Raising a lower bound a few Pauli strings at a time: one C–H σ bond and one lone pair of isopropylamine with the three bonds at N each 8° out of plane, with one electron removed

Isopropylamine (C₃H₉N, SMILES CC(C)N, with its heavy atoms numbered from the left), with the three bonds at N each 8° out of plane. Bond lengths in Å: C3–H10 1.09. We keep 4 electrons in 3 localized RHF/6-31G* orbitals, and freeze the other 30. Filled in the mean field: 1 = σ(C3–H10), 2 = p(N). Empty: 3 = σ*(C3–H10).

Let a_p and b_p remove an up and a down electron from orbital p, and E_pq = a_p†a_q + b_p†b_q. Then H = Σ h_pq E_pq + ½ Σ (pq|rs) (E_pq E_rs − δ_qr E_ps) is defined by these rounded integrals, with h_pq = h_qp and (pq|rs) = (qp|rs) = (rs|pq). Any others are set to zero. That can drop small repulsion integrals, apart from their mean field, which we add to h. With that and the rounding, this H is only a model of the active space. Energies are in millihartree.
h11 = −1719, h22 = −1440, h33 = −830, h12 = −1, h13 = −15, h23 = 3
(11|11) = 689, (11|22) = 194, (11|33) = 635, (22|22) = 655, (22|33) = 191, (33|33) = 636
(13|13) = 156
(11|12) = −7, (11|13) = −5, (11|23) = −2, (22|13) = 10, (33|12) = −5, (33|13) = −8

Here we take one electron away, and keep the same orbitals and geometry.

Number the spin orbitals so that c_p = a_p and c_(p+3) = b_p. The Jordan–Wigner transformation gives each a qubit, with c_j = Z_1⋯Z_(j−1)(X_j + iY_j)/2, so that its occupation is (1 − Z_j)/2. Then H is this sum:
−2552 + 311.75 Z1 + 363.75 Z2 − 118 Z3 + 311.75 Z4 + 363.75 Z5 − 118 Z6 − 4.75 Y1Y2 − 4.75 X1X2 + 0.5 Y2Y3 + 0.5 X2X3 − 4.75 Y4Y5 − 4.75 X4X5 + 0.5 Y5Y6 + 0.5 X5X6 + 48.5 Z1Z2 + 119.75 Z1Z3 + 172.25 Z1Z4 + 48.5 Z1Z5 + 158.75 Z1Z6 − 2.5 Y1Y3 − 2.5 X1X3 + 47.75 Z2Z3 + 48.5 Z2Z4 + 163.75 Z2Z5 + 47.75 Z2Z6 + 158.75 Z3Z4 + 47.75 Z3Z5 + 159 Z3Z6 + 48.5 Z4Z5 + 119.75 Z4Z6 − 2.5 Y4Y6 − 2.5 X4X6 + 47.75 Z5Z6 − 5.75 Y1Z2Y3 − 5.75 X1Z2X3 − 5.75 Y4Z5Y6 − 5.75 X4Z5X6 + 0.5 Z1Y2Y3 + 0.5 Z1X2X3 + 1.75 Z1Y4Y5 + 1.75 Z1X4X5 + 0.5 Z1Y5Y6 + 0.5 Z1X5X6 + 1.25 Y1Y2Z3 + 1.75 Y1Y2Z4 + 1.25 Y1Y2Z6 + 1.25 X1X2Z3 + 1.75 X1X2Z4 + 1.25 X1X2Z6 + 0.5 Y2Y3Z4 + 0.5 X2X3Z4 + 1.25 Z3Y4Y5 + 1.25 Z3X4X5 + 0.5 Z4Y5Y6 + 0.5 Z4X5X6 + 1.25 Y4Y5Z6 + 1.25 X4X5Z6 + 1.25 Z1Y4Z5Y6 + 1.25 Z1X4Z5X6 + 1.25 Y1Z2Y3Z4 − 2.5 Y1Z2Y3Z5 + 2 Y1Z2Y3Z6 + 1.25 X1Z2X3Z4 − 2.5 X1Z2X3Z5 + 2 X1Z2X3Z6 − 2.5 Z2Y4Z5Y6 − 2.5 Z2X4Z5X6 + 2 Z3Y4Z5Y6 + 2 Z3X4Z5X6 + 39 Y1Z2Y3Y4Z5Y6 + 39 Y1Z2Y3X4Z5X6 + 39 X1Z2X3Y4Z5Y6 + 39 X1Z2X3X4Z5X6

E₀ is the lowest energy of this finite-basis H for N↑ = 2 up and N↓ = 1 down electrons. ⟨H⟩ is linear in the moments, the expectation values of Pauli strings. As H is real, we can take the state to be real. Then strings with an odd number of Y's have moment zero, and so do those that change N↑ by an odd number. Minimizing ⟨H⟩ over all values of the moments that meet a chosen set of necessary conditions is a semidefinite program, and gives a lower bound (the moment or sum-of-squares hierarchy, or bootstrap).

The conditions that we impose are:
- Box bounds: every moment is within ±1.
- The square O†O has ⟨O†O⟩ ≥ 0 for every real combination O of the operators in a chosen basis, so that their moment matrix ⟨A†B⟩ is positive semidefinite. The basis can hold 1 and any string that is quadratic in the fermions: a single Z, or X or Y on each of two qubits with Z's between them, times i if it has one Y. The matrix has two blocks: mixed, for those that change N↑ by one, and same-spin, for the others. A moment enters the program when it first appears in H or in a condition, so a larger basis can bring new unknowns. So we test a candidate on the known part of its matrix, leaving out the operators whose products with it are new moments.
- Sum rules: ⟨(2N↑ − 4)P⟩ = ⟨(2N↓ − 2)P⟩ = 0 for every operator P that the basis can hold, where 2N↑ = 3 − Z1 − Z2 − Z3 and 2N↓ = 3 − Z4 − Z5 − Z6.

This H is small enough to diagonalize, so we do that first. To make a trial state, we take the main kets of the exact lowest state, and optimize and round their amplitudes. This trial state, which we don't normalize, gives an upper bound. Its kets give the qubits in order, with Z = 1 on 0 and Z = −1 on 1.
ψ = 100|110100⟩ + 9|011001⟩ + 3|110010⟩ − |011100⟩ + |110001⟩
Its energy is U ≈ −3815.438, and its correlation energy, counted from its first ket, is 14.4. By the gap we mean U minus the lower bound, and by a gain or loss a rise or fall of the lower bound. We also use E₀ to judge our progress and decide when to stop.

We start with these operators in the basis:
Block same-spin: 1, Z1, Z2, Z3, Z4, Z5, Z6
The bound is then −4028.0.

At each step we look for single operators or small groups that would rule out the current minimizer, and shortlist them, mainly by cheap estimates that use ψ. We try each candidate by solving again, and keep the one that raises the bound most per operator. Those that we show or work through are picked afterwards: the winner, and a sample that favours large gains and violations. Choices are made before rounding, and ties or very near ties are broken arbitrarily. Gains, losses and computed bounds follow from the rounded gaps, so a very small gain or loss shows as zero. Moments, matrix entries, weights and other diagnostics are each rounded from unrounded values, so they can disagree in the last digits, or show as zero when small. Numbers are computed in floating point unless they are called proved. Proved bounds are rounded outwards, and the windows between them come from the printed numbers, as do percentages. By the minimizer we mean the optimal moments, taken near their analytic centre if they aren't unique.

The dual solution is a certificate: it writes ⟨H⟩ as the bound plus nonnegative terms, such as weighted squares. A term's slack is its value in ψ, so the slacks add up to the gap and show where the bound, or ψ, falls short. In a tight certificate, an operator's square can therefore have a large weight only if the operator nearly annihilates ψ. A certificate's split into squares isn't unique, so squares that we quote in different places can come from different splits. In tables, O combines the new operators, and perhaps some already in the basis, so that its square has a negative average at the minimizer.

Step 1. The gap is 212.6. We try 30 candidates, and show 6.
The off-diagonal moments that lower the minimizer's energy most, relative to ψ, are ⟨Y1Z2Y3Y4Z5Y6⟩ = −1 (−0.18 in ψ; coefficient 39 in ⟨H⟩, counting every term with this moment), ⟨Y1Z2Y3X4Z5X6⟩ = −1 (−0.18 in ψ; coefficient 39 in ⟨H⟩), ⟨X1Z2X3Y4Z5Y6⟩ = −1 (−0.18 in ψ; coefficient 39 in ⟨H⟩) and ⟨X1Z2X3X4Z5X6⟩ = −1 (−0.18 in ψ; coefficient 39 in ⟨H⟩).
add | O | ⟨O†O⟩ | in ψ | gain
X1Z2X3, Y4Z5Y6, X4Z5X6 | X1Z2X3 + Z3 + 0.8 Y4Z5Y6 + 0.8 X4Z5X6 − 1.3 | −10 | 3.1 | 36.4
X1Z2X3, Y4Z5Y6, iX5Y6 | Y4Z5Y6 − Z5 + 0.8 X1Z2X3 + 0.8 iX5Y6 | −5.1 | 2.8 | 42.2
X1Z2X3, X4Z5X6, iY5X6 | X4Z5X6 − Z5 + 0.8 X1Z2X3 − 0.8 iY5X6 | −5.1 | 2.8 | 42.2
Y4Z5Y6 | Z2 − Y4Z5Y6 + 1 | −3.0 | 1.0 | 23.3
X4Z5X6 | Z2 − X4Z5X6 + 1 | −3.0 | 1.0 | 23.3
Y3Z4Z5Y6, X3X4, iX3Z4Z5Y6 | Y3Z4Z5Y6 + X3X4 − iX3Z4Z5Y6 | −3.0 | 1.0 | 9.0
We keep Y4Z5Y6. The new certificate has Y4Z5Y6 in the square of Z6 + 0.28 Z3 + 0.03 Y4Z5Y6 − 0.96 + …, with weight 237.

Step 2. The gap is 189.3. We try 29 candidates, and show 9.
Terms with most slack, taking at most one from each block: 39(1 + ⟨Y1Z2Y3Y4Z5Y6⟩) has 32; 39(1 + ⟨Y1Z2Y3X4Z5X6⟩) has 32.
(a) The minimizer has ⟨X1Z2X3Z4⟩ = 1 (−0.02 in ψ; coefficient 1.25 in ⟨H⟩), ⟨X1X3⟩ = −1 (−0.02 in ψ; coefficient −2.5 in ⟨H⟩) and ⟨Z2Z4⟩ = 1.00. For O = X1Z2X3 + Z2 − Z4,
⟨O†O⟩ = 3 + 2⟨X1X3⟩ − 2⟨X1Z2X3Z4⟩ − 2⟨Z2Z4⟩ = 3.00 − 2.00 − 2.00 − 2.00 = −3.00, against 1.0 in ψ.
Adding X1Z2X3 would constrain ⟨X1Z2X3Y4Z5Y6⟩, ⟨X1Z2X3Z5⟩, ⟨X1Z2X3⟩, ⟨X1X3⟩ and 2 more, whose box-bound terms have slack 32 + 4 + 1 + 1 + 1 = 39. It gains 8.5.
(b) The minimizer has ⟨Z2X4X5⟩ = 1 (−0.06 in ψ; coefficient 0 in ⟨H⟩), ⟨X4X5⟩ = 1 (0.06 in ψ; coefficient −4.75 in ⟨H⟩) and ⟨Z2⟩ = −1.00. For O = Z2 − X4X5 + 1,
⟨O†O⟩ = 3 − 2⟨Z2X4X5⟩ + 2⟨Z2⟩ − 2⟨X4X5⟩ = 3.00 − 2.00 − 2.00 − 2.00 = −3.00, against 1.0 in ψ.
Adding X4X5 would constrain ⟨X4X5⟩, ⟨X4X5Z6⟩, ⟨Z1X4X5⟩, ⟨Z3X4X5⟩ and 2 more, whose box-bound terms have slack 2 + 2 + 1 + 1 + 1 = 7. It gains 11.5.
Gains from other candidates: Y1Y2 → 11.2; Y1Z2Y3 → 8.5; iY2X3 → 0.0; Y2Y3 → 0.5; X2X3 → 0.5; Y4Y5 → 10.3; iY1Z2Z3Z4Z5X6, X3Z4Z5X6 and iX3Z4Z5Y6 → 1.5.
We keep X4X5.

Step 3. The gap is 177.8. We try 28 candidates, and show 10.
The minimizer has ⟨X1Z2X3Z6⟩ = −1 (0.02 in ψ; coefficient 2 in ⟨H⟩), ⟨X1Z2X3⟩ = 1 (0.02 in ψ; coefficient −5.75 in ⟨H⟩) and ⟨Z6⟩ = 1. For O = X1Z2X3 + Z6 − 1,
⟨O†O⟩ = 3 + 2⟨X1Z2X3Z6⟩ − 2⟨X1Z2X3⟩ − 2⟨Z6⟩ = 3.00 − 2.00 − 2.00 − 2.00 = −3.00, against 1.0 in ψ.
Adding X1Z2X3 would bring in the new moment ⟨X1Z2X3X4X5⟩, and constrain ⟨X1Z2X3Y4Z5Y6⟩, ⟨X1Z2X3Z5⟩, ⟨X1Z2X3⟩, ⟨X1X3⟩ and 2 more, whose box-bound terms have slack 32 + 4 + 1 + 1 + 1 = 39. It gains 8.5.
Other candidates:
add | O | ⟨O†O⟩ | in ψ | gain
Y1Y2 | Y1Y2 + Z3 − 1 | −3.0 | 1.0 | 11.1
Y1Z2Y3 | Y1Z2Y3 + Z6 − 1 | −3.0 | 1.0 | 8.5
X1X2 | X1X2 + Z3 − 1 | −3.0 | 1.0 | 11.1
iX1Y2 | Z1 + iX1Y2 − Z2 | −3.0 | 1.0 | 9.4
iX2Y3 | Z1 − Z2 + Z3 + Z4 + 0.4 iX2Y3 | −0.19 | 0.20 | 0.0
Y4Y5 | Z1 − Z2 + Y4Y5 | −3.0 | 1.0 | 2.6
iY4Z5X6, iX4Y5 | iY4Z5X6 − Y4Z5Y6 − X4X5 − iX4Y5 | −4.0 | 0.04 | 1.4
iX5Y6 | Z5 − iX5Y6 − Z6 | −3.0 | 1.0 | 0.8
X1Z2Z3Z4Z5X6, iX1Z2Z3Z4Z5Y6, iY3Z4Z5X6 | X1Z2Z3Z4Z5X6 + iX1Z2Z3Z4Z5Y6 − iY3Z4Z5X6 | −3.0 | 1.0 | 1.5
We keep Y1Y2. The new certificate has Y1Y2 in the square of Z3 + 0.28 Z4 + 0.022 Y1Y2 − 0.7 + …, with weight 143, and its cross terms with Y1Y2 supply −4.4 of the coefficient −4.75 of ⟨Y1Y2⟩ in ⟨H⟩.

Step 4. The gap is 166.7. We try 27 candidates, and show 7.
(a) The minimizer has ⟨Y1Z2Y3Z6⟩ = −1 (0.02 in ψ; coefficient 2 in ⟨H⟩), ⟨Y1Z2Y3⟩ = 1 (0.02 in ψ; coefficient −5.75 in ⟨H⟩) and ⟨Z6⟩ = 1. For O = Y1Z2Y3 + Z6 − 1,
⟨O†O⟩ = 3 + 2⟨Y1Z2Y3Z6⟩ − 2⟨Y1Z2Y3⟩ − 2⟨Z6⟩ = 3.00 − 2.00 − 2.00 − 2.00 = −3.00, against 1.0 in ψ.
Adding Y1Z2Y3 would bring in the new moment ⟨Y1Z2Y3X4X5⟩, and constrain ⟨Y1Z2Y3Y4Z5Y6⟩, ⟨Y1Z2Y3Z5⟩, ⟨Y1Z2Y3⟩, ⟨Y1Y3⟩ and 2 more, whose box-bound terms have slack 32 + 4 + 1 + 1 + 1 = 39. It gains 8.5.
(b) The minimizer has ⟨X1Z2X3Z6⟩ = −1 (0.02 in ψ; coefficient 2 in ⟨H⟩) and ⟨X1Z2X3⟩ = 1 (0.02 in ψ; coefficient −5.75 in ⟨H⟩). For O = X1Z2X3 + Z6 − 1,
⟨O†O⟩ = 3 + 2⟨X1Z2X3Z6⟩ − 2⟨X1Z2X3⟩ − 2⟨Z6⟩ = 3.00 − 2.00 − 2.00 − 2.00 = −3.00, against 1.0 in ψ.
Adding X1Z2X3 would bring in the new moment ⟨X1Z2X3X4X5⟩, and constrain ⟨X1Z2X3Y4Z5Y6⟩, ⟨X1Z2X3Z5⟩, ⟨X1Z2X3⟩, ⟨X1X3⟩ and 2 more, whose box-bound terms have slack 32 + 4 + 1 + 1 + 1 = 39. It gains 8.5.
Gains from other candidates: iY2X3 → 0.0; iY4Z5X6 and iX4Y5 → 1.5; X4Z5X6 → 5.4; iX4Z5Y6 → 0.9; X1Z2Z3Z4Z5X6, iX1Z2Z3Z4Z5Y6 and Y3Z4Z5Y6 → 1.5.
We keep Y1Z2Y3.

Step 5. The gap is 158.2. We try 26 candidates, and show 8.
Off the diagonal, the energy is lowered most by ⟨Y1Z2Y3X4Z5X6⟩ = −1 (−0.18 in ψ; coefficient 39 in ⟨H⟩), ⟨X1Z2X3Y4Z5Y6⟩ = −1 (−0.18 in ψ; coefficient 39 in ⟨H⟩) and ⟨X1Z2X3X4Z5X6⟩ = −1 (−0.18 in ψ; coefficient 39 in ⟨H⟩).
The minimizer has ⟨Z1Y5Y6⟩ = −1 (0.00 in ψ; coefficient 0.5 in ⟨H⟩), ⟨Z1X5X6⟩ = −1 (0.00 in ψ; coefficient 0.5 in ⟨H⟩), ⟨Z2Y5Y6⟩ = 0.99 (0.00 in ψ; coefficient 0 in ⟨H⟩), ⟨Z1Z2⟩ = 1.00, ⟨Z5Z6⟩ = 1.00 and ⟨Z2X5X6⟩ = 0.99. For O = Z1 − Z2 + Y5Y6 + X5X6,
⟨O†O⟩ = 4 − 2⟨Z1Z2⟩ + 2⟨Z1Y5Y6⟩ + 2⟨Z1X5X6⟩ − 2⟨Z2Y5Y6⟩ − 2⟨Z2X5X6⟩ − 2⟨Z5Z6⟩ = 4.00 (diagonal) − 11.96 (cross terms) = −7.96, against 0.07 in ψ.
Adding Y5Y6 and X5X6 would bring in 4 new moments, and constrain ⟨Z1Y5Y6⟩ and ⟨Z1X5X6⟩, whose box-bound terms have slack 0 + 0 = 0. They gain 1.9, and separately they gain 1.4 and 1.4.
Other candidates:
add | O | ⟨O†O⟩ | in ψ | gain
iY1Z2X3 | Y1Z2Y3 − 0.7 iY1Z2X3 + 0.7 Y4Z5Y6 | −0.82 | 0.35 | 34.1
X1Z2X3, iY5X6, iX5Y6 | Z5 − Z6 + 0.9 iY5X6 − 0.9 iX5Y6 − 0.6 X1Z2X3 | −9.0 | 0.43 | 6.4
iX1Z2Y3 | Y1Z2Y3 + 0.7 iX1Z2Y3 + 0.7 Y4Z5Y6 | −0.82 | 0.35 | 37.0
iY4Z5X6 | Y4Z5Y6 + 0.7 Y1Z2Y3 − 0.7 iY4Z5X6 | −0.82 | 0.35 | 38.0
Y5Y6 | Z1 − Z2 + Y5Y6 | −3.0 | 1.0 | 1.4
X5X6 | Z1 − Z2 + X5X6 | −3.0 | 1.0 | 1.4
iY2Z3Z4Z5X6, Y2Z3Z4Z5Y6, iX2Z3Y4 | iY2Z3Z4Z5X6 − 0.7 Y2Z3Z4Z5Y6 + 0.7 iX2Z3Y4 | −0.82 | 0.63 | 3.8
We keep iY4Z5X6. To see why iY4Z5X6 and Y4Z5Y6 go together, note that iY4Z5X6|110100⟩ = Y4Z5Y6|110100⟩. So this ket of ψ is annihilated by iY4Z5X6 − Y4Z5Y6. Its square averages to 0.033 in ψ, against 1.0 for iY4Z5X6 alone. The new certificate has iY4Z5X6 in the square of Y4Z5Y6 − 0.99 iY4Z5X6 + 0.1 Y1Z2Y3 + 0.05 Z6 + …, with weight 205.

Step 6. The gap is 120.2. We try 25 candidates, and show 10.
Terms with most slack: 39(1 + ⟨Y1Z2Y3X4Z5X6⟩) has 32; 39(1 + ⟨X1Z2X3Y4Z5Y6⟩) has 32.
add | O | ⟨O†O⟩ | in ψ | gain
iX1Y2 | Y1Y2 + iX1Y2 − 0.9 Z2 − 0.9 Z6 | −0.22 | 0.059 | 0.1
X1Z2X3 | X1Z2X3 − Z5 + Z6 | −3.0 | 1.0 | 37.9
iY2X3 | Z1 − 0.9 Z2 + 0.9 Z3 − 0.8 Z5 − 0.4 iY2X3 | −0.15 | 0.16 | 0.0
Y2Y3 | Z4 + 0.8 Y2Y3 + 0.8 | −1.2 | 0.71 | 0.4
Y4Y5 | Z1 − Z2 + Y4Y5 | −3.0 | 1.0 | 1.8
iX4Y5 | Z5 + 0.9 Z2 − 0.9 iX4Y5 − 0.7 X4X5 | −0.10 | 0.023 | 0.6
X4Z5X6 | X4Z5X6 + 0.6 Y1Z2Y3 + 0.6 Z3 − 0.6 iY4Z5X6 | −1.5 | 0.71 | 27.2
Y5Y6, X5X6 | Z1 + Y5Y6 + X5X6 | −3.0 | 1.0 | 1.0
Y2Z3Y4, iY2Z3Z4Z5X6, iX2Z3Y4 | iX2Z3Y4 + 0.7 Y2Z3Y4 + 0.7 iY2Z3Z4Z5X6 | −0.85 | 0.59 | 3.5
iY2Z3Z4Z5X6, iX2Z3Y4, X2Z3Z4Z5X6 | iY2Z3Z4Z5X6 + 0.7 iX2Z3Y4 − 0.7 X2Z3Z4Z5X6 | −0.85 | 0.59 | 3.5
We keep X1Z2X3. The new certificate has X1Z2X3 in the square of Y4Z5Y6 − 0.98 iY4Z5X6 + 0.12 Z6 + 0.09 X1Z2X3 + …, with weight 208, and its cross terms with X1Z2X3 supply all of the coefficient 39 of ⟨X1Z2X3Y4Z5Y6⟩ in ⟨H⟩.

Step 7. The gap is 82.3. We try 24 candidates, and show 8.
Off the diagonal, the energy is lowered most by ⟨Y1Z2Y3X4Z5X6⟩ = −1 (−0.18 in ψ; coefficient 39 in ⟨H⟩), ⟨X1Z2X3X4Z5X6⟩ = −1 (−0.18 in ψ; coefficient 39 in ⟨H⟩) and ⟨Z2X4Z5X6⟩ = 1 (−0.02 in ψ; coefficient −2.5 in ⟨H⟩).
add | O | ⟨O†O⟩ | in ψ | gain
iY1Z2X3 | iY1Z2X3 − X1Z2X3 − 0.2 Y4Z5Y6 + 0.1 X4X5 | −0.049 | 0.011 | 3.3
Y2Y3 | Z4 − 0.7 Z2 + 0.7 Y2Y3 | −0.78 | 0.61 | 0.5
iY4X5 | Z5 + 0.9 Z2 + 0.7 iY4X5 − 0.6 X4X5 | −0.068 | 0.019 | 0.7
Y4Y5 | Z1 − Z2 + Y4Y5 | −3.0 | 1.0 | 1.8
X4Z5X6 | X4Z5X6 + 0.6 X1Z2X3 + 0.6 Z3 − 0.6 iY4Z5X6 | −1.5 | 0.71 | 43.3
X5X6 | Z1 − 0.8 Z2 + 0.8 X5X6 | −1.6 | 0.71 | 0.5
Y2Z3Y4, iY2Z3Z4Z5X6, iX2Z3Y4 | iX2Z3Y4 + 0.7 Y2Z3Y4 + 0.7 iY2Z3Z4Z5X6 | −0.85 | 0.59 | 3.6
iY2Z3Z4Z5X6, iX2Z3Y4, X2Z3Z4Z5X6 | iY2Z3Z4Z5X6 + 0.7 iX2Z3Y4 − 0.7 X2Z3Z4Z5X6 | −0.85 | 0.59 | 3.6
We keep X4Z5X6. Note that X4Z5X6|110100⟩ = iY4Z5X6|110100⟩. So this ket of ψ is annihilated by X4Z5X6 − iY4Z5X6. Its square averages to 0.036 in ψ, against 1.0 for X4Z5X6 alone. The new certificate has X4Z5X6 in the square of iY4Z5X6 − 0.63 Y4Z5Y6 − 0.63 X4Z5X6 − 0.26 X1Z2X3 + …, with weight 122, and its cross terms with X4Z5X6 supply all of the coefficient 39 of ⟨X1Z2X3X4Z5X6⟩ in ⟨H⟩.

If a square averages to −v at the minimizer, forcing it up to zero should raise the bound by about kv²/2, where k is its stiffness. A new operator often gains more than that, since it allows other squares too. One extra solve gives the stiffness of every square: 1/k = gᵀ(∇²Φ)⁻¹g, where g is the gradient of that average with respect to the independent moments, and Φ = −μ Σ log det is the interior-point solver's barrier, summed over the blocks and scalar inequalities, at the central path's point with μ = gap/200. These estimates can be a poor guide, so we leave them out at steps where box bounds account for much of the gap.

Step 8. The gap is 39.0. We try 23 candidates, and show 11.
(a) The minimizer has ⟨X1Z2X3X4Z5X6⟩ = −0.79 (−0.18 in ψ; coefficient 39 in ⟨H⟩) and ⟨Z1⟩ = −1.00. For O = X1Z2X3 − 0.8 iY1Z2X3 + 0.6 X4Z5X6,
⟨O†O⟩ = 2 + 1.6⟨Z1⟩ + 1.2⟨X1Z2X3X4Z5X6⟩ = 2.00 − 1.60 − 0.95 = −0.55, against 0.21 in ψ.
Adding iY1Z2X3 would bring in the new moment ⟨Y1Z2X3Y4Z5X6⟩, and give the enlarged matrix the lowest eigenvalue −0.44, whose eigenvector's square has stiffness 600, which suggests a gain of 58, except that a gain can't exceed the gap. It gains 30.8.
(b) The minimizer has ⟨Y1Z2Y3X4Z5X6⟩ = −0.80 (−0.18 in ψ; coefficient 39 in ⟨H⟩). For O = Y1Z2Y3 + 0.8 iX1Z2Y3 + 0.6 X4Z5X6,
⟨O†O⟩ = 2 + 1.6⟨Z1⟩ + 1.2⟨Y1Z2Y3X4Z5X6⟩ = 2.00 − 1.60 − 0.96 = −0.56, against 0.21 in ψ.
Adding iX1Z2Y3 would bring in the new moment ⟨X1Z2Y3Y4Z5X6⟩, and give eigenvalue −0.44 and stiffness 610, so we expect 59, except that a gain can't exceed the gap. It gains 30.8.
Gains from other candidates: X1X2 → 1.8; Y2Y3 → 0.3; iY4X5 → 6.8; Y4Y5 → 2.1; iX4Z5Y6 → 18.2; Y5Y6 and X5X6 → 1.0; X5X6 → 0.5; iY2Z3X4, Y2Z3Z4Y5 and X2Z3X4 → 2.0; Y2Z3Z4Y5, X2Z3X4 and iX2Z3Z4Y5 → 2.0.
We keep iY1Z2X3. Note that iY1Z2X3|110100⟩ = X1Z2X3|110100⟩. So this ket of ψ is annihilated by iY1Z2X3 − X1Z2X3. Its square averages to 0.033 in ψ, against 1.0 for iY1Z2X3 alone. The new certificate has iY1Z2X3 in the square of iY1Z2X3 − 0.6 X1Z2X3 − 0.42 Y1Z2Y3 − 0.19 X4Z5X6 + …, with weight 194.

Step 9. The gap is 8.22. We try 22 candidates, and show 8.
Terms with most slack: 1.2(1 − ⟨Z2Y4Y5⟩) has 1.3; 1.3(1 − ⟨X1X2Z5⟩) has 1.3.
(a) The minimizer has ⟨Z2Y4Y5⟩ = 1 (−0.06 in ψ; coefficient 0 in ⟨H⟩), ⟨Z2⟩ = −0.99 and ⟨Y4Y5⟩ = 0.29. For O = Y2Z3Z4Y5 − 0.8 X2Z3X4 + 0.8 iX2Z3Z4Y5,
⟨O†O⟩ = 2.28 − 1.6⟨Z2Y4Y5⟩ + 1.6⟨Z2⟩ − 1.28⟨Y4Y5⟩ = 2.28 − 1.60 − 1.58 − 0.37 = −1.27, against 0.70 in ψ.
Adding Y2Z3Z4Y5, X2Z3X4 and iX2Z3Z4Y5 would constrain ⟨Z2Y4Y5⟩, whose box-bound term has slack 1.3. They gain 1.45.
(b) The minimizer has ⟨X1X2Z4⟩ = −1 (0.00 in ψ; coefficient 1.75 in ⟨H⟩), ⟨Z1Z2⟩ = 0.97, ⟨Z3Z4⟩ = −0.91, ⟨Y1Y2Z3⟩ = −0.10, ⟨Y1Y2Z4⟩ = −0.01 and ⟨X1X2Z3⟩ = −0.10. For O = X1X2 + Z4 + 0.6 Y1Y2 + 0.6 Z3,
⟨O†O⟩ = 2.72 + 2⟨X1X2Z4⟩ − 1.2⟨Z1Z2⟩ + 1.2⟨X1X2Z3⟩ + 1.2⟨Y1Y2Z4⟩ + 1.2⟨Z3Z4⟩ + 0.72⟨Y1Y2Z3⟩ = 2.72 (diagonal) − 4.46 (cross terms) = −1.74, against 0.34 in ψ.
Adding X1X2 would bring in the new moments ⟨X1X2Y4Z5Y6⟩, ⟨X1X2X4X5⟩ and ⟨X1X2X4Z5X6⟩, and constrain ⟨X1X2Z5⟩ and ⟨X1X2Z4⟩, whose box-bound terms have slack 1.3 + 0.5 = 1.8. It gains 2.47.
Gains from other candidates: iY1X2 → 0.68; iX1Y2 → 0.77; iY2X3 and iX2Y3 → 0.75; Y4Y5 → 1.81; iX4Y5 → 1.45; iY2Z3X4, Y2Z3Z4Y5 and iX2Z3Z4Y5 → 1.45.
We keep X1X2. The new certificate has X1X2 in the square of Z1 + 0.99 Z3 + 0.27 Z4 + 0.2 X1X2 + …, with weight 17, and its cross terms with X1X2 supply all of the coefficient 1.75 of ⟨X1X2Z4⟩ in ⟨H⟩.

Step 10. The gap is 5.75. We try 22 candidates.
Off the diagonal, the energy is lowered most by ⟨Z1Y4Y5⟩ = −1 (−0.06 in ψ; coefficient 1.75 in ⟨H⟩), ⟨Y1Z2Y3X4Z5X6⟩ = −0.207 (−0.178 in ψ; coefficient 39 in ⟨H⟩), ⟨Y4Y5⟩ = 0.26 (0.06 in ψ; coefficient −4.75 in ⟨H⟩) and ⟨X4X5⟩ = 0.26 (0.06 in ψ; coefficient −4.75 in ⟨H⟩).
As a check, we then solve for each operator not yet in block same-spin, with these gains: iY1X2 → 0.03; iX1Y2 → 0.03; iX1Z2Y3 → 0.35; iY2X3 → 0.00; Y2Y3 → 0.46; X2X3 → 0.46; iX2Y3 → 0.03; iY4X5 → 0.99; Y4Y5 → 1.81; iX4Y5 → 0.99; iX4Z5Y6 → 0.40; iY5X6 → 0.40; Y5Y6 → 0.56; X5X6 → 0.55; iX5Y6 → 0.32.
The best of these is also the best of our candidates. We keep Y4Y5.

Steps 11 to 14, showing only what we keep:
step | gap | add | O | ⟨O†O⟩ | in ψ | gain
11 | 3.94 | iX4Y5 | Y1Y2 + X1X2 − X4X5 − 0.9 iX4Y5 | −0.23 | 0.046 | 0.98
12 | 2.959 | Y5Y6, X5X6 | Z1 + Y5Y6 + X5X6 | −3.0 | 1.0 | 1.005
13 | 1.954 | X2X3 | Z4 − 0.7 Z2 + 0.7 X2X3 | −0.79 | 0.61 | 0.487
14 | 1.467 | Y2Y3 | Y2Y3 + Z4 − 0.6 Z2 − 0.6 X2X3 | −1.6 | 0.36 | 0.469

Step 15. The gap is 0.998. We try 22 candidates, and show 4.
Off the diagonal, the energy is lowered most by ⟨Y1Z2Y3X4Z5X6⟩ = −0.190 (−0.178 in ψ; coefficient 39 in ⟨H⟩), ⟨X1Z2X3X4Z5X6⟩ = −0.190 (−0.178 in ψ; coefficient 39 in ⟨H⟩), ⟨Y1Z2Y3Y4Z5Y6⟩ = −0.190 (−0.178 in ψ; coefficient 39 in ⟨H⟩) and ⟨X1Z2X3Y4Z5Y6⟩ = −0.190 (−0.178 in ψ; coefficient 39 in ⟨H⟩).
Gains from some candidates: iY2X3 → 0.046; iX2Y3 → 0.046; iY2Z3X4, X2Z3X4 and iX3Y4 → 0.034; Y2Z3Z4Z5Y6, iX2Z3Z4Z5Y6 and X3Z4Z5X6 → 0.023.
A larger group can help where its members can't. So when progress is slow, we may also add many of a block's operators at once, and repeatedly drop those that the certificate needs least. Of the groups along the way that are small enough for one step (never over 14) and keep over 15% of the gain that the pruning starts with, we take the one that gains most per operator. Blocks that lack fewer than four operators are left out. A dash means that the operators added gain too little to be worth pruning, or that pruning left no such group.
block | missing operators | gain from all | group left by pruning | its gain | per operator
same-spin | 9 | 0.059 | – | – | –
mixed | 36 | 0.994 | iY1Z2Z3Z4Z5X6, Y1Z2Z3Z4Z5Y6, X1Z2Z3Z4Z5X6, iX3Y4 | 0.934 | 0.234
We keep iY1Z2Z3Z4Z5X6, Y1Z2Z3Z4Z5Y6, X1Z2Z3Z4Z5X6 and iX3Y4.

Step 16, showing only what we keep:
step | gap | add | O | ⟨O†O⟩ | in ψ | gain
16 | 0.064 | iY2X3 | iY2X3 − X2X3 − 0.9 Z3 − 0.9 Z4 | −0.093 | 0.0035 | 0.036

With 20 operators added, the bound is −3815.466 and the gap is 0.028. We stop here, because little is left to gain in this way.

Gains from completing one block: same-spin → 0.015; mixed → 0.024.
Putting every allowed operator into the basis would leave a gap of 0.004.

To see which of the first 15 choices still matter, we take each out of the final basis in turn:
operators | gain when added | loss if removed now
Y4Z5Y6 | 23.3 | 72.5
X4X5 | 11.5 | 1.800
Y1Y2 | 11.1 | 1.776
Y1Z2Y3 | 8.5 | 37.4
iY4Z5X6 | 38.0 | 0.621
X1Z2X3 | 37.9 | 72.0
X4Z5X6 | 43.3 | 37.6
iY1Z2X3 | 30.8 | 0.666
X1X2 | 2.47 | 1.775
Y4Y5 | 1.81 | 1.798
iX4Y5 | 0.98 | 0.580
Y5Y6, X5X6 | 1.005 | 1.004
X2X3 | 0.487 | 0.500
Y2Y3 | 0.469 | 0.499
iY1Z2Z3Z4Z5X6, Y1Z2Z3Z4Z5Y6, X1Z2Z3Z4Z5X6, iX3Y4 | 0.934 | 0.924

A cheaper search takes the candidate with the highest score per operator at each step, without trying the others. Let −v be the lowest eigenvalue that the candidate's block would have at the minimizer, and s the average in ψ of that eigenvector's square. From the same start, each score picks up to 13 operators, and stops sooner if it finds no candidate that fits. These are its picks, and the gap after each:
By the violation v: Y1Z2Y3 → 204.2; Y4Z5Y6 → 180.8; X5X6 → 178.1; Y4Y5 → 168.0; X1X2 → 156.8; X1Z2X3 → 152.2; X4X5 → 150.4; X4Z5X6 → 145.4; Y1Y2 → 143.6; Y5Y6 → 143.1; iY1Z2X3 → 16.15; X2X3 → 15.67; Y2Y3 → 15.20.
By the relative violation v/(v + s): Y4Y5 → 202.2; iY4X5 → 201.6; X4X5 → 199.8; Y4Z5Y6 → 174.6; X4Z5X6 → 170.0; Y1Z2Y3 → 161.4; X1Z2X3 → 156.9; Y1Y2 → 145.6; X1X2 → 143.9; Y5Y6 → 143.4; X5X6 → 142.9; Y2Y3 → 142.4; X2X3 → 141.9.
By their product v²/(v + s): Y5Y6 and X5X6 → 209.6; Y4Z5Y6 → 177.8; Y1Z2Y3 → 169.3; Y1Y2 and X1X2 → 156.3; X1Z2X3 → 151.7; X4Z5X6 → 146.7; Y4Y5 → 144.9; X4X5 → 143.1; iY1Z2X3 → 16.15; X2X3 → 15.67; Y2Y3 → 15.20.
The search above left 1.954 after 13 operators.

The sum-of-squares certificate for the conditions that we chose, rounded to rational numbers and verified in exact arithmetic, proves E₀ ≥ −3815.466. These are some of its main squares:
weight | operator | slack
309 | Z1 + 0.98 Z3 + 0.41 Z6 + 0.39 Z4 + … | 0.004
185 | iY4Z5X6 − 0.99 Y4Z5Y6 − 0.1 Y1Z2Y3 − 0.09 X1Z2X3 + … | 0.0004
185 | iY1Z2X3 − 0.67 X1Z2X3 − 0.34 Y1Z2Y3 − 0.15 X4Z5X6 + … | 0.003
52 | iY1Z2Z3Z4Z5X6 − 0.51 Y1Z2Z3Z4Z5Y6 − 0.47 X1Z2Z3Z4Z5X6 + 0.18 iX3Y4 | 0.016
7.5 | iY2X3 − X2X3 − 0.09 X1Z2X3 + 0.09 Y1Z2Y3 + … | <0.0001
4.3 | iX4Y5 + X4X5 − 0.04 Z3 − 0.03 + … | 0.0001
Note that Z1|110100⟩ = −Z3|110100⟩. So this ket of ψ is annihilated by Z1 + Z3. Its square averages to 0 in ψ, against 1.0 for Z1 alone.

With the trial state, we have proved −3815.466 ≤ E₀ ≤ −3815.437, a window of 0.029, or 0.20% of ψ's correlation energy. Our earlier diagonalization gave E₀ ≈ −3815.442, so the lower bound is off by 0.024 and the upper by 0.005.